Ground-state bootstrap of a soft mode with two components

On the whole of ℝ², with ħ = 1, H = ½(p_x² + p_y²) + V and
  V = −(x² + y²) + (x² + y²)² − 3x²y² + 0.1(x² + y²)³.
Bound the ground energy E₀ on both sides.

Bounds, including derived ones, are rounded outwards (lower ones down, upper ones up). Widths and growth factors come from the printed numbers, and keep two significant digits.

Expanded, V = 0.1x⁶ + 0.3x⁴y² + 0.3x²y⁴ + 0.1y⁶ + x⁴ − x²y² + y⁴ − x² − y². The ground state is invariant under y → −y, x → −x and (x, y) → (y, x). The partial derivatives of V are
  V_x = 0.6x⁵ + 1.2x³y² + 0.6xy⁴ + 4x³ − 2xy² − 2x
  V_y = 0.6x⁴y + 1.2x²y³ + 0.6y⁵ − 2x²y + 4y³ − 2y
Stationarity, ⟨[H, O]⟩ = 0, gives
  O = xp_x: ⟨p_x²⟩ = 0.6⟨x⁶⟩ + 1.2⟨x⁴y²⟩ + 0.6⟨x²y⁴⟩ + 4⟨x⁴⟩ − 2⟨x²y²⟩ − 2⟨x²⟩
So E₀ = ⟨ε⟩, with ε = 0.4x⁶ + 1.2x⁴y² + 1.2x²y⁴ + 0.4y⁶ + 3x⁴ − 3x²y² + 3y⁴ − 2x² − 2y².

Every state has ⟨O†O⟩ ≥ 0, and the ground state also has ⟨O†[H, O]⟩ ≥ 0, as O cannot lower its energy. For O = ∂_x + W, with a polynomial W, these are ⟨P⟩ ≥ 0 and ⟨N⟩ ≥ 0, where
  P = xV_x + W² − W_x, N = ½V_xx − 2WV_x + 0.5|∇W|², and likewise in the other variables.

From below:
  O = ∂_x + 0.8x + 0.4x³ − 0.3xy²: P₁ = 0.76x⁶ + 0.96x⁴y² + 0.69x²y⁴ + 4.64x⁴ − 2.48x²y² − 2.56x² + 0.3y² − 0.8
  O = ∂_y + 0.8y − 0.3x²y + 0.4y³: P₂ = 0.69x⁴y² + 0.96x²y⁴ + 0.76y⁶ − 2.48x²y² + 4.64y⁴ + 0.3x² − 2.56y² − 0.8
  ε − 0.5P₁ − 0.5P₂ = 0.02x⁶ + 0.375x⁴y² + 0.375x²y⁴ + 0.02y⁶ + 0.68x⁴ − 0.52x²y² + 0.68y⁴ − 0.87x² − 0.87y² + 0.8
This equals 0.21 + Σ vᵀGv, where the positive pivots of G's Gaussian elimination show that it is a sum of squares:
  v = (y², x², 1), G = [0.69, 0.18, −0.5; 0.18, 0.69, −0.5; −0.5, −0.5, 0.59], pivots ≈ 0.69, 0.64, 0.015
  v = (xy², x³, x), G = [0.397, −0.0125, −0.22; −0.0125, 0.02, −0.005; −0.22, −0.005, 0.13], pivots ≈ 0.40, 0.020, 8.3×10⁻⁴
  v = (y³, x²y, y), G = [0.02, −0.011, −0.005; −0.011, 0.4, −0.22; −0.005, −0.22, 0.13], pivots ≈ 0.020, 0.39, 0.0028
Hence E₀ ≥ 0.21.

From above:
  O = ∂_x + 3.7x: N₃ = −4.44x⁶ − 8.88x⁴y² − 4.44x²y⁴ − 28.1x⁴ + 16.6x²y² + 0.3y⁴ + 20.8x² − y² + 5.845
  O = ∂_y + 3.7y: N₄ = −4.44x⁴y² − 8.88x²y⁴ − 4.44y⁶ + 0.3x⁴ + 16.6x²y² − 28.1y⁴ − x² + 20.8y² + 5.845
  −ε − 0.11N₃ − 0.11N₄ = 0.0884x⁶ + 0.2652x⁴y² + 0.2652x²y⁴ + 0.0884y⁶ + 0.058x⁴ − 0.652x²y² + 0.058y⁴ − 0.178x² − 0.178y² − 1.2859
This equals −1.6 + Σ vᵀGv:
  v = (y², x², 1), G = [0.058, 0.062, −0.089; 0.062, 0.316, −0.2815; −0.089, −0.2815, 0.3141], pivots ≈ 0.058, 0.25, 0.038
  v = (xy², x³, x), G = [0.4418, 0.0855, −0.388; 0.0855, 0.0884, −0.129; −0.388, −0.129, 0.385], pivots ≈ 0.44, 0.072, 0.0038
  v = (y³, x²y), G = [0.0884, −0.0883; −0.0883, 0.0942], pivots ≈ 0.088, 0.0060
Hence E₀ ≤ 1.6.

From below:
  O = ∂_x + 0.5x + 0.9x³ − 0.2xy²: P₅ = 1.41x⁶ + 0.84x⁴y² + 0.64x²y⁴ + 4.9x⁴ − 2.2x²y² − 4.45x² + 0.2y² − 0.5
  O = ∂_x + 0.7x + 0.9x³ − 0.6xy²: N₆ = −1.08x⁸ − 1.44x⁶y² + 0.36x⁴y⁴ + 0.72x²y⁶ − 8.04x⁶ + 6.72x⁴y² − 3.24x²y⁴ + 3.145x⁴ + 1.3x²y² + 0.48y⁴ + 10.69x² − 1.42y² − 0.755
  O = ∂_y + 0.5y − 0.2x²y + 0.9y³: P₇ = 0.64x⁴y² + 0.84x²y⁴ + 1.41y⁶ − 2.2x²y² + 4.9y⁴ + 0.2x² − 4.45y² − 0.5
  O = ∂_y + 0.7y − 0.6x²y + 0.9y³: N₈ = 0.72x⁶y² + 0.36x⁴y⁴ − 1.44x²y⁶ − 1.08y⁸ − 3.24x⁴y² + 6.72x²y⁴ − 8.04y⁶ + 0.48x⁴ + 1.3x²y² + 3.145y⁴ − 1.42x² + 10.69y² − 0.755
  ε − 0.58P₅ − 0.038N₆ − 0.58P₇ − 0.038N₈ = 0.04104x⁸ + 0.02736x⁶y² − 0.02736x⁴y⁴ + 0.02736x²y⁶ + 0.04104y⁸ − 0.11228x⁶ + 0.20936x⁴y² + 0.20936x²y⁴ − 0.11228y⁶ + 0.02025x⁴ − 0.5468x²y² + 0.02025y⁴ + 0.11274x² + 0.11274y² + 0.63738
This equals 0.636 + Σ vᵀGv:
  v = (x²y² + y⁴, x⁴ − y⁴, y², x², 1), G = [0.02736, 0.01368, −0.0216, −0.0216, 0.000074; 0.01368, 0.04104, 0.0531, −0.0747, 0.000037; −0.0216, 0.0531, 0.141176, −0.106674, −0.00013; −0.0216, −0.0747, −0.106674, 0.141176, −0.00013; 0.000074, 0.000037, −0.00013, −0.00013, 0.00138], pivots ≈ 0.027, 0.034, 0.0047, 7.6×10⁻⁴, 0.0014
  v = (xy², x³, x), G = [0.06676, 0.03983, −0.0834; 0.03983, 0.03712, −0.0605; −0.0834, −0.0605, 0.113], pivots ≈ 0.067, 0.013, 1.7×10⁻⁴
  v = (y³, x²y, y), G = [0.03712, 0.0398, −0.0605; 0.0398, 0.0667, −0.0834; −0.0605, −0.0834, 0.113], pivots ≈ 0.037, 0.024, 1.0×10⁻⁴
Hence E₀ ≥ 0.636.

Give weight 1 to x and y and weight 3 to each momentum. Both conditions, for all O up to a total weight, and stationarity, for products of two such O, form a semidefinite program in the moments. Its least and greatest ⟨H⟩ bound E₀, and its duals are checked exactly. The width between the bounds is relative to the zero-point energy, E₀ − min V ≈ 1.37.

constraints | free moments | lower | upper | width | seconds
⟨V⟩ with position moments only | 5 | −0.6677 | none | — | 0.02
weight 3, without ⟨O†[H, O]⟩ ≥ 0 | 5 | 0.28 | none | — | 0.03
weight 3 (12 operators) | 7 | 0.28 | 1.44 | 0.85 | 0.07
weight 4 (21 operators) | 12 | 0.680 | 0.85 | 0.12 | 0.1
weight 5 (33 operators) | 18 | 0.7049 | 0.7160 | 0.0081 | 0.1
weight 6 (51 operators) | 24 | 0.706787 | 0.70741 | 4.5×10⁻⁴ | 0.2
weight 7 (75 operators) | 33 | 0.70682273 | 0.70682404 | 9.6×10⁻⁷ | 0.6
weight 8 (105 operators) | 42 | 0.70682304 | 0.70682306 | 1.5×10⁻⁸ | 0.9

Trial states give E₀ ≤ 0.70713 (Hartree product) and E₀ ≤ 0.70682306 (44 oscillator states a variable). The bootstrap's upper bound passes the first at weight 7.

With constraints left out at weight 6, each bound's distance from the opposite end of the best interval, [0.70682304, 0.70682306], grows by the factor in brackets:

restriction | lower | upper
no product of two momenta | 0.70669 (×3.7) | 0.70761 (×1.3)
no O above weight 3 mixes variables | 0.7049 (×53) | 0.721 (×24)
⟨O†O⟩ only without momenta | 0.54 (×4600) | 1.02 (×530)
⟨O†[H, O]⟩ ≥ 0 only to weight 5, stationarity kept | 0.706766 (×1.6) | 0.7118 (×8.5)
⟨O†O⟩ only to weight 5 | 0.70595 (×24) | 0.7100 (×5.4)

The same constraints bound other means. The further columns are uncertified.

mean of | certified at weight 6 | a loose optimum at weight 3, without ⟨O†[H, O]⟩ ≥ 0 | Hartree product state
x² | [0.36089, 0.36169] | 0.56 | 0.36
x²y² | [0.13118, 0.13177] | 0.32 | 0.13
x⁴ | [0.32169, 0.32216] | 0.32 | 0.32
p_x² | [0.76319, 0.76373] | 0.70 | 0.76

The covariance of x² and y² is in [0.0003, 0.0016], so they are correlated. O = x − 0.12x³ + 0.01xy² has zero mean, ⟨O[H, O]⟩ ≤ 0.3942 and ⟨O²⟩ ≥ 0.292, so E₁ − E₀ ≤ 1.350 (diagonalization gives 1.343). The harmonic approximation min V + ½Σω, with min V ≈ −0.668 and ω ≈ 2.38, 2.65, gives 1.847, which is provably too high.